Ground-state bootstrap of a Fermi–Pasta–Ulam–Tsingou chain with fixed ends

On the whole of ℝ⁴, with ħ = 1, H = ½(p_x² + p_y² + p_z² + p_w²) + V and
  V = 0.5[x² + (y − x)² + (z − y)² + (w − z)² + w²] + 0.1[x³ + (y − x)³ + (z − y)³ + (w − z)³ − w³] + [x⁴ + (y − x)⁴ + (z − y)⁴ + (w − z)⁴ + w⁴].
Bound the ground energy E₀ on both sides.

Bounds, including derived ones, are rounded outwards (lower ones down, upper ones up). Widths, growth factors and percentages come from the printed numbers, and keep two significant digits.

Expanded, V = 2x⁴ − 4x³y + 6x²y² − 4xy³ + 2y⁴ − 4y³z + 6y²z² − 4yz³ + 2z⁴ − 4z³w + 6z²w² − 4zw³ + 2w⁴ + 0.3x²y − 0.3xy² + 0.3y²z − 0.3yz² + 0.3z²w − 0.3zw² + x² − xy + y² − yz + z² − zw + w². The ground state is invariant under (x, y, z, w) → (−w, −z, −y, −x). The partial derivatives of V are
  V_x = 8x³ − 12x²y + 12xy² − 4y³ + 0.6xy − 0.3y² + 2x − y
  V_y = −4x³ + 12x²y − 12xy² + 8y³ − 12y²z + 12yz² − 4z³ + 0.3x² − 0.6xy + 0.6yz − 0.3z² − x + 2y − z
  V_z = −4y³ + 12y²z − 12yz² + 8z³ − 12z²w + 12zw² − 4w³ + 0.3y² − 0.6yz + 0.6zw − 0.3w² − y + 2z − w
  V_w = −4z³ + 12z²w − 12zw² + 8w³ + 0.3z² − 0.6zw − z + 2w
Stationarity, ⟨[H, O]⟩ = 0, gives
  O = xp_x: ⟨p_x²⟩ = 8⟨x⁴⟩ − 12⟨x³y⟩ + 12⟨x²y²⟩ − 4⟨xy³⟩ + 0.6⟨x²y⟩ − 0.3⟨xy²⟩ + 2⟨x²⟩ − ⟨xy⟩
  O = yp_y: ⟨p_y²⟩ = −4⟨x³y⟩ + 12⟨x²y²⟩ − 12⟨xy³⟩ + 8⟨y⁴⟩ − 12⟨y³z⟩ + 12⟨y²z²⟩ − 4⟨yz³⟩ + 0.3⟨x²y⟩ − 0.6⟨xy²⟩ + 0.6⟨y²z⟩ − 0.3⟨yz²⟩ − ⟨xy⟩ + 2⟨y²⟩ − ⟨yz⟩
  O = p_x: 8⟨x³⟩ − 12⟨x²y⟩ + 12⟨xy²⟩ − 4⟨y³⟩ + 0.6⟨xy⟩ − 0.3⟨y²⟩ + 2⟨x⟩ − ⟨y⟩ = 0
  O = p_y: −4⟨x³⟩ + 12⟨x²y⟩ − 12⟨xy²⟩ + 8⟨y³⟩ − 12⟨y²z⟩ + 12⟨yz²⟩ − 4⟨z³⟩ + 0.3⟨x²⟩ − 0.6⟨xy⟩ + 0.6⟨yz⟩ − 0.3⟨z²⟩ − ⟨x⟩ + 2⟨y⟩ − ⟨z⟩ = 0
  O = xp_y − yp_x: −4⟨x⁴⟩ + 4⟨x³y⟩ − 4⟨xy³⟩ − 12⟨xy²z⟩ + 12⟨xyz²⟩ − 4⟨xz³⟩ + 4⟨y⁴⟩ + 0.3⟨x³⟩ − 0.6⟨x²y⟩ − 0.6⟨xy²⟩ + 0.6⟨xyz⟩ − 0.3⟨xz²⟩ + 0.3⟨y³⟩ − ⟨x²⟩ − ⟨xz⟩ + ⟨y²⟩ = 0
  O = xp_z − zp_x: −8⟨x³z⟩ + 12⟨x²yz⟩ − 4⟨xy³⟩ − 12⟨xyz²⟩ + 8⟨xz³⟩ − 12⟨xz²w⟩ + 12⟨xzw²⟩ − 4⟨xw³⟩ + 4⟨y³z⟩ + 0.3⟨xy²⟩ − 1.2⟨xyz⟩ + 0.6⟨xzw⟩ − 0.3⟨xw²⟩ + 0.3⟨y²z⟩ − ⟨xy⟩ − ⟨xw⟩ + ⟨yz⟩ = 0
So E₀ = ⟨ε⟩, with ε = 6x⁴ − 12x³y + 18x²y² − 12xy³ + 6y⁴ − 12y³z + 18y²z² − 12yz³ + 6z⁴ − 12z³w + 18z²w² − 12zw³ + 6w⁴ + 0.75x²y − 0.75xy² + 0.75y²z − 0.75yz² + 0.75z²w − 0.75zw² + 2x² − 2xy + 2y² − 2yz + 2z² − 2zw + 2w².

Every state has ⟨O†O⟩ ≥ 0, and the ground state also has ⟨O†[H, O]⟩ ≥ 0, as O cannot lower its energy. For O = ∂_x + W, with a polynomial W, these are ⟨P⟩ ≥ 0 and ⟨N⟩ ≥ 0, where
  P = xV_x + W² − W_x, N = ½V_xx − 2WV_x + 0.5|∇W|², and likewise in the other variables.

From below:
  O = ∂_x + 2.1x − 0.6y − 0.1z + 0.1xy: P₁ = 8x⁴ − 12x³y + 12.01x²y² − 4xy³ + 1.02x²y − 0.42xy² − 0.02xyz + 6.41x² − 3.52xy − 0.42xz + 0.36y² + 0.12yz + 0.01z² − 0.1y − 2.1
  O = ∂_y − 0.6x + 2.1y − 0.7z − 0.1w − 0.1xy + 0.1yz: P₂ = −4x³y + 12.01x²y² − 12xy³ − 0.02xy²z + 8y⁴ − 12y³z + 12.01y²z² − 4yz³ + 0.42x²y − 1.02xy² + 0.02xyz + 0.02xyw + 1.02y²z − 0.44yz² − 0.02yzw + 0.36x² − 3.52xy + 0.84xz + 0.12xw + 6.41y² − 3.94yz − 0.42yw + 0.49z² + 0.14zw + 0.01w² + 0.1x − 0.1z − 2.1
  O = ∂_z − 0.1x − 0.7y + 2.1z − 0.6w − 0.1yz + 0.1zw: P₃ = −4y³z + 12.01y²z² − 12yz³ − 0.02yz²w + 8z⁴ − 12z³w + 12.01z²w² − 4zw³ + 0.02xyz − 0.02xzw + 0.44y²z − 1.02yz² − 0.02yzw + 1.02z²w − 0.42zw² + 0.01x² + 0.14xy − 0.42xz + 0.12xw + 0.49y² − 3.94yz + 0.84yw + 6.41z² − 3.52zw + 0.36w² + 0.1y − 0.1w − 2.1
  O = ∂_w − 0.1y − 0.6z + 2.1w − 0.1zw: P₄ = −4z³w + 12.01z²w² − 12zw³ + 8w⁴ + 0.02yzw + 0.42z²w − 1.02zw² + 0.01y² + 0.12yz − 0.42yw + 0.36z² − 3.52zw + 6.41w² + 0.1z − 2.1
  ε − 0.5P₁ − 0.5P₂ − 0.5P₃ − 0.5P₄ = 2x⁴ − 4x³y + 5.99x²y² − 4xy³ + 0.01xy²z + 2y⁴ − 4y³z + 5.99y²z² − 4yz³ + 0.01yz²w + 2z⁴ − 4z³w + 5.99z²w² − 4zw³ + 2w⁴ + 0.03x²y − 0.03xy² − 0.01xyz − 0.01xyw + 0.01xzw + 0.02y²z − 0.02yz² + 0.01yzw + 0.03z²w − 0.03zw² − 1.39x² + 1.45xy − 0.12xw − 1.635y² + 1.82yz − 1.635z² + 1.45zw − 1.39w² − 0.05x + 0.05w + 4.2
This is 3.42 plus a sum of squares, whose exact Gram matrix has size 13.
Hence E₀ ≥ 3.42.

From above:
  O = ∂_x + 3.7x − 0.1y − 0.1z − 0.1w: N₅ = −59.2x⁴ + 90.4x³y + 1.6x³z + 1.6x³w − 91.2x²y² − 2.4x²yz − 2.4x²yw + 32xy³ + 2.4xy²z + 2.4xy²w − 0.8y⁴ − 0.8y³z − 0.8y³w − 4.44x²y + 2.34xy² + 0.12xyz + 0.12xyw − 0.06y³ − 0.06y²z − 0.06y²w − 2.8x² − 4.2xy + 0.4xz + 0.4xw + 5.8y² − 0.2yz − 0.2yw + 0.3y + 7.86
  O = ∂_y − 0.1x + 3.8y − 0.1z − 0.1w: N₆ = −0.8x⁴ + 32.8x³y − 0.8x³z − 0.8x³w − 93.6x²y² + 2.4x²yz + 2.4x²yw + 92.8xy³ − 4.8xy²z − 2.4xy²w + 2.4xyz² − 0.8xz³ − 60.8y⁴ + 92.8y³z + 1.6y³w − 93.6y²z² − 2.4y²zw + 32.8yz³ + 2.4yz²w − 0.8z⁴ − 0.8z³w + 0.06x³ − 2.4x²y + 0.06x²z + 0.06x²w + 4.56xy² − 0.12xyw − 0.06xz² − 4.56y²z + 2.4yz² + 0.12yzw − 0.06z³ − 0.06z²w + 5.8x² − 4xy − 0.4xz − 0.2xw − 3.2y² − 4yz + 0.4yw + 5.8z² − 0.2zw − 0.3x + 0.3z + 8.235
  O = ∂_z − 0.1x − 0.1y + 3.8z − 0.1w: N₇ = −0.8xy³ + 2.4xy²z − 2.4xyz² + 1.6xz³ − 2.4xz²w + 2.4xzw² − 0.8xw³ − 0.8y⁴ + 32.8y³z − 0.8y³w − 93.6y²z² + 2.4y²zw + 92.8yz³ − 4.8yz²w + 2.4yzw² − 0.8yw³ − 60.8z⁴ + 92.8z³w − 93.6z²w² + 32.8zw³ − 0.8w⁴ + 0.06xy² − 0.12xyz + 0.12xzw − 0.06xw² + 0.06y³ − 2.4y²z + 0.06y²w + 4.56yz² − 0.06yw² − 4.56z²w + 2.4zw² − 0.06w³ − 0.2xy + 0.4xz − 0.2xw + 5.8y² − 4yz − 0.4yw − 3.2z² − 4zw + 5.8w² − 0.3y + 0.3w + 8.235
  O = ∂_w − 0.1x − 0.1y − 0.1z + 3.7w: N₈ = −0.8xz³ + 2.4xz²w − 2.4xzw² + 1.6xw³ − 0.8yz³ + 2.4yz²w − 2.4yzw² + 1.6yw³ − 0.8z⁴ + 32z³w − 91.2z²w² + 90.4zw³ − 59.2w⁴ + 0.06xz² − 0.12xzw + 0.06yz² − 0.12yzw + 0.06z³ − 2.34z²w + 4.44zw² − 0.2xz + 0.4xw − 0.2yz + 0.4yw + 5.8z² − 4.2zw − 2.8w² − 0.3z + 7.86
  −ε − 0.14N₅ − 0.15N₆ − 0.15N₇ − 0.14N₈ − 0.01V_x + 0.01V_w = 2.408x⁴ − 5.576x³y − 0.104x³z − 0.104x³w + 8.808x²y² − 0.024x²yz − 0.024x²yw − 6.28xy³ + 0.024xy²z + 0.024xy²w − 0.008xz³ + 0.024xz²w − 0.024xzw² − 0.104xw³ + 3.352y⁴ − 6.728y³z − 0.008y³w + 10.08y²z² − 6.728yz³ + 0.024yz²w − 0.024yzw² − 0.104yw³ + 3.352z⁴ − 6.28z³w + 8.808z²w² − 5.576zw³ + 2.408w⁴ − 0.089x³ + 0.3516x²y − 0.009x²z − 0.009x²w − 0.3906xy² + 0.0012xyz + 0.0012xyw + 0.0006xz² − 0.0012xzw + 0.009xw² + 0.0394y³ + 0.3024y²z − 0.0006y²w − 0.3024yz² − 0.0012yzw + 0.009yw² − 0.0394z³ + 0.3906z²w − 0.3516zw² + 0.089w³ − 2.478x² + 3.212xy − 0.028xz − 0.052xw − 3.199y² + 3.256yz − 0.028yw − 3.199z² + 3.212zw − 2.478w² + 0.025x + 0.013y − 0.013z − 0.025w − 4.6713
This is −6.4 plus a sum of squares, whose exact Gram matrix has size 15.
Hence E₀ ≤ 6.4.

Give weight 1 to x, y, z and w and weight 2 to each momentum. Both conditions, for all O up to a total weight, and stationarity, for products of two such O, form a semidefinite program in the moments. Its least and greatest ⟨H⟩ bound E₀, and its duals are checked exactly. The width between the bounds is relative to the zero-point energy, E₀ − min V ≈ 4.37.

constraints | free moments | lower | upper | width | seconds
⟨V⟩ with position moments only | 37 | −0.0001 | none | — | 0.08
weight 2, without ⟨O†[H, O]⟩ ≥ 0 | 33 | 3.52 | none | — | 0.2
weight 2 (19 operators) | 53 | 3.52 | 5.78 | 0.52 | 0.3
weight 3 (55 operators) | 205 | 4.3606 | 4.430 | 0.016 | 8

Trial states give E₀ ≤ 4.81 (Hartree product) and E₀ ≤ 4.3657 (15 oscillator states a variable). The bootstrap's upper bound passes the first at weight 3.

With constraints left out at weight 3, each bound's distance from the opposite end of the best interval, [4.3606, 4.3657], grows by the factor in brackets:

restriction | lower | upper
momenta appear in no product | 4.350 (×3.1) | 5.42 (×15)
no O above weight 2 mixes variables | 4.01 (×70) | 4.89 (×7.6)
no O above weight 2 mixes three variables | 4.3598 (×1.2) | 4.431 (×1.0)
⟨O†O⟩ only without momenta | 2.05 (×450) | 5.47 (×16)
no O of weight 3 acts on x or w | 3.86 (×99) | 5.28 (×13)

The same constraints bound other means. The further columns are uncertified.

mean of | certified at weight 3 | a loose optimum at weight 2, without ⟨O†[H, O]⟩ ≥ 0 | Hartree product state
x | [−0.003, 0.010] | 0.0040 | 0.0075
y | [−0.0029, 0.0051] | 0.0013 | 0.0021
x² | [0.2128, 0.2202] | 0.28 | 0.18
y² | [0.238, 0.250] | 0.32 | 0.16
xy | [0.0784, 0.0858] | 0.11 | 0 within 10⁻⁴
yw | [0.0404, 0.0475] | 0.059 | 0 within 10⁻⁴
x⁴ | [0.1319, 0.1390] | 0.079 | 0.089
p_x² | [1.332, 1.358] | 1.04 | 1.41

O = 0.68x + y + z + 0.68w − 0.01x² + 0.01w² has zero mean, ⟨O[H, O]⟩ ≤ 1.4626 and ⟨O²⟩ ≥ 1.2136, so E₁ − E₀ ≤ 1.206 (diagonalization gives 1.175). A Gaussian with variances 0.18, 0.16, 0.16 and 0.18, centred at (0.01, 0, 0, −0.01), gives E₀ ≤ 4.827, above the best upper bound by 11% of the zero-point energy. The harmonic approximation min V + ½Σω, with min V ≈ 0 and ω ≈ 0.62, 1.18, 1.62, 1.90, gives 2.66, which is provably too low.